The order of the low levels of HeH₃³⁺ (centred triangle, R = 1.5 bohr)

Two electrons move in the continuum around fixed nuclei: H(1), H(2) and H(3) form an equilateral triangle, at a distance R from He at its centre, where R = 1.5. In atomic units Ĥ = h₁ + h₂ + 1/r₁₂, with h = −∇²/2 − 2/r_He − 1/r_H(1) − 1/r_H(2) − 1/r_H(3). Energies omit the nuclear repulsion, 3·2/1.5 + 3·1/2.598 ≈ 5.155. The point group is D3h, with He at (0, 0, 0), H(1) at (1.50, 0, 0), H(2) at (−0.75, 1.30, 0) and H(3) at (−0.75, −1.30, 0). Levels are numbered 1¹A₁′, 2¹A₁′, … in each sector. How much of their order can be proved?

Bounds are rounded outwards (lower ones down, upper ones up). Gaps come from the printed numbers.

The states of h below −0.58 are counted by the eigenvalues above 1 of its Birman–Schwinger kernel. Expanding that in 2024 Sturmians, with a bound on the rest, shows that eigenvalue number 31 is at most 0.957, so there are only 30: 7×a₁′ + 6×e′ + 4×a₂″ + 3×e″ + a₂′. Gaussian orbitals |i⟩ approximate those, and 4×a₁′ + a₂′ + 2×e′ + e″ + 2×a₂″ more allow for correlation. Bounds on their residuals prove h ≥ Σ eᵢ|i⟩⟨i| − 0.58(1 − P), where P projects on all 43. These are the main ones used below, with their radius about the centre of charge, their mean inverse distance from each kind of centre (which shows where they sit) and their e:

orbital | √⟨r²⟩ | ⟨1/r_He⟩ | ⟨1/r_H(1)⟩ | e
1a₁′ | 0.845 | 2.01 | 0.68 | −4.003
1e′ | 1.67 | 0.74 | 0.73 | −2.352
2a₁′ | 2.00 | 0.91 | 0.63 | −1.988
1a₂″ | 1.76 | 0.73 | 0.52 | −1.914
2e′ | 2.3 | 0.52 | 0.52 | −1.404
3a₁′ | 2.6 | 0.46 | 0.44 | −1.251
1e″ | 2.7 | 0.45 | 0.42 | −1.218
3e′ | 3.4 | 0.42 | 0.37 | −1.119
2a₂″ | 3.6 | 0.41 | 0.32 | −1.018
4a₁′ | 3.9 | 0.42 | 0.33 | −1.009

Without repulsion a configuration has its bare energy, the sum of its e. A state with an electron outside P is only known to lie above −4.003 − 0.58 = −4.583, a ceiling on every bound from these orbitals. Bazley's projection restores part of the repulsion: by Cauchy–Schwarz, 1/r₁₂ is at least the operator that is (Q r₁₂ Q)⁻¹ on a set Q of configurations and 0 elsewhere, so that replacement lowers every level. Here Q holds all 1849 products, and the true Ĥ in the same space gives upper bounds (36 s). Each gap is relative to the level's distance below the one-electron ion at −4.002.

level | leading configuration (uncertified) | its bare energy | lower | upper | gap
1¹A₁′ | (1a₁′)² 95% | −4.003 − 4.003 = −8.006 | −6.937 | −6.871 | 2.3%
1³E′ | 1a₁′ 1e′ 98% | −4.003 − 2.352 = −6.355 | −5.771 | −5.759 | 0.68%
1¹E′ | 1a₁′ 1e′ 95% | −4.003 − 2.352 = −6.355 | −5.665 | −5.636 | 1.8%
1³A₁′ | 1a₁′ 2a₁′ 97% | −4.003 − 1.988 = −5.991 | −5.463 | −5.453 | 0.69%
1³A₂″ | 1a₁′ 1a₂″ 96% | −4.003 − 1.914 = −5.917 | −5.346 | −5.336 | 0.75%
2¹A₁′ | 1a₁′ 2a₁′ 86% | −4.003 − 1.988 = −5.991 | −5.316 | −5.268 | 3.8%
1¹A₂″ | 1a₁′ 1a₂″ 91% | −4.003 − 1.914 = −5.917 | −5.270 | −5.248 | 1.8%
2³E′ | 1a₁′ 2e′ 94% | −4.003 − 1.404 = −5.407 | −4.952 | −4.941 | 1.2%
2¹E′ | 1a₁′ 2e′ 91% | −4.003 − 1.404 = −5.407 | −4.946 | −4.933 | 1.4%
2³A₁′ | 1a₁′ 3a₁′ 92% | −4.003 − 1.251 = −5.254 | −4.845 | −4.835 | 1.2%
3¹A₁′ | 1a₁′ 3a₁′ 92% | −4.003 − 1.251 = −5.254 | −4.842 | −4.831 | 1.3%
1³E″ | 1a₁′ 1e″ 93% | −4.003 − 1.218 = −5.221 | −4.820 | −4.808 | 1.5%
1¹E″ | 1a₁′ 1e″ 93% | −4.003 − 1.218 = −5.221 | −4.817 | −4.805 | 1.5%
3³E′ | 1a₁′ 3e′ 90% | −4.003 − 1.119 = −5.122 | −4.782 | −4.770 | 1.6%
3¹E′ | 1a₁′ 3e′ 81% | −4.003 − 1.119 = −5.122 | −4.759 | −4.737 | 3.0%
3³A₁′ | 1a₁′ 4a₁′ 89% | −4.003 − 1.009 = −5.012 | −4.705 | −4.695 | 1.4%
2³A₂″ | 1a₁′ 2a₂″ 87% | −4.003 − 1.018 = −5.021 | −4.693 | −4.684 | 1.3%
4¹A₁′ | 1a₁′ 4a₁′ 75% | −4.003 − 1.009 = −5.012 | −4.676 | −4.652 | 3.7%
2¹A₂″ | 1a₁′ 2a₂″ 76% | −4.003 − 1.018 = −5.021 | −4.669 | −4.653 | 2.5%

The same calculation puts every other level at −4.583 or above, so exactly 6·1 + 4·2 + 5·3 + 4·6 = 53 states lie lower, counting each level's spin and spatial degeneracy. The proved order is 1¹A₁′ < 1³E′ < 1¹E′ < 1³A₁′ < 1³A₂″ < {2¹A₁′, 1¹A₂″} < {2³E′, 2¹E′} < {2³A₁′, 3¹A₁′} < {1³E″, 1¹E″} < 3³E′ < 3¹E′ < 3³A₁′ < 2³A₂″ < {4¹A₁′, 2¹A₂″}, with overlapping enclosures in braces. Repulsion puts 1³A₂″ below 2¹A₁′, although 1a₁′ 1a₂″ starts 0.074 above 1a₁′ 2a₁′.

Separate Temple–Lehmann bounds with correlated Gaussians narrow 1¹A₁′ to [−6.8774893, −6.8774740], 1³E′ to [−5.760769, −5.760589] and 1¹E′ to [−5.640487, −5.640202].

Where one configuration makes up at least half of both a triplet and a singlet of the same symmetry, the best of these enclosures test Hund's rule. The means are those of the pure configuration in each spin:

configuration | levels | ⟨r₁₂⟩ | ⟨1/r₁₂⟩ | singlet − triplet | lower level
1a₁′ 1e′ | 1³E′, 1¹E′ | 1.87, 1.61 | 0.619, 0.790 | [0.120102, 0.120567] | triplet
1a₁′ 2a₁′ | 1³A₁′, 2¹A₁′ | 2.05, 1.96 | 0.560, 0.784 | [0.137, 0.195] | triplet
1a₁′ 1a₂″ | 1³A₂″, 1¹A₂″ | 1.91, 1.71 | 0.615, 0.760 | [0.066, 0.098] | triplet
1a₁′ 2e′ | 2³E′, 2¹E′ | 2.34, 2.31 | 0.497, 0.528 | [−0.005, 0.019] | undecided
1a₁′ 3a₁′ | 2³A₁′, 3¹A₁′ | 2.59, 2.58 | 0.449, 0.465 | [−0.007, 0.014] | undecided
1a₁′ 1e″ | 1³E″, 1¹E″ | 2.62, 2.61 | 0.442, 0.456 | [−0.009, 0.015] | undecided
1a₁′ 3e′ | 3³E′, 3¹E′ | 3.29, 3.26 | 0.375, 0.423 | [0.011, 0.045] | triplet
1a₁′ 4a₁′ | 3³A₁′, 4¹A₁′ | 3.72, 3.71 | 0.331, 0.381 | [0.019, 0.053] | triplet
1a₁′ 2a₂″ | 2³A₂″, 2¹A₂″ | 3.49, 3.46 | 0.361, 0.407 | [0.015, 0.040] | triplet